Proving the ground-state spin of a linear trimer of e_g ions with eight electrons as the hopping varies

The cluster has six orbitals and eight electrons, with model parameters in eV:
- ions A, B and C: orbitals z² and x²−y² at ε = 0, with x²−y² raised by 0.5; U = 2, J = 0.3
Each atom has Σ εᵢnᵢ + U Σ nᵢ↑nᵢ↓, plus Kanamori's (U − 5J/2)nᵢnⱼ − 2J Sᵢ·Sⱼ + J(c†ᵢ↑c†ᵢ↓cⱼ↓cⱼ↑ + h.c.) for each pair of its orbitals. The hopping −t Σσ (c†ᵢσ cⱼσ + h.c.) has t = 0.6 for A(z²)–B(z²) and B(z²)–C(z²).

Let H(λ) be this Hamiltonian with every hopping multiplied by λ. E(S) is the finite model's lowest energy with eight electrons and total spin S. Which spin is lowest at each point of 1 ≤ λ ≤ 1.6?

Lower bounds are rounded down, intervals where the spin is proved are rounded inwards, and those that contain a crossing outwards. Percentages come from the printed intervals.

Values on a grid prove nothing in between, but each E is a minimum of functions linear in λ, and so is concave. It therefore lies above the chord through any two lower bounds, between their points, and below the straight line ⟨H(λ)⟩ of any one trial state, whose slope is that state's hopping energy per unit λ. The lower bounds below come from verified Cholesky factorizations (the numbers of multiplets are 105 for S = 0 and 15 for S = 2; 0.1 s in all), and the lines from the lowest state at each point, rounded upwards.

λ | E(0) ≥ | line above E(0) | E(2) ≥ | line above E(2) | other spins ≥
1 | 10.9161 | 11.7148 − 0.7986λ | 10.7514 | 11.6001 − 0.8485λ | 10.7981
1.3 | 10.5197 | 12.5449 − 1.5577λ | 10.4969 | 11.6001 − 0.8485λ | 10.5329
1.4 | 10.3632 | 12.564 − 1.5718λ | 10.4120 | 11.6001 − 0.8485λ | 10.3763
1.6 | 10.0465 | 12.5971 − 1.594λ | 10.2423 | 11.6001 − 0.8485λ | 10.0592

The lines above E(0) from λ = 1.4 and 1.6 meet at λ ≈ 1.49099, at a height of 10.2205. The nearest rival chord, under the other spins, is at 10.2320 there and clears both ends too, so S = 0 on that whole interval. Between λ = 1.3 and 1.4, the chord under E(0) minus the line 11.6001 − 0.8485λ above E(2) goes from 0.02265 to −0.0490, which gives S = 2 from 1.3 up to 1.3316. Between λ = 1.4 and 1.3, the chord under E(2) minus the line 12.564 − 1.5718λ above E(0) goes from 0.04852 to −0.02376, which gives S = 0 from 1.4 down to 1.333. The points were chosen one at a time, each near the middle of a long stretch that was still open. Using every interval's chords and the lines from its two ends, they decide this much:

point added | proved | share of the range left open
1 and 1.6 | S = 2 on (1, 1.121); S = 0 on (1.566, 1.6) | 74%
1.4 | S = 2 on (1, 1.225); S = 0 on (1.376, 1.6) | 25%
1.3 | S = 2 on (1, 1.3316); S = 0 on (1.3325, 1.6) | 0.15%

The quintet and the singlet cross somewhere in 1.3316 ≤ λ ≤ 1.3325. At λ = 1.3 their lines' slopes are −0.8485 and −1.5577, so raising λ favours the singlet.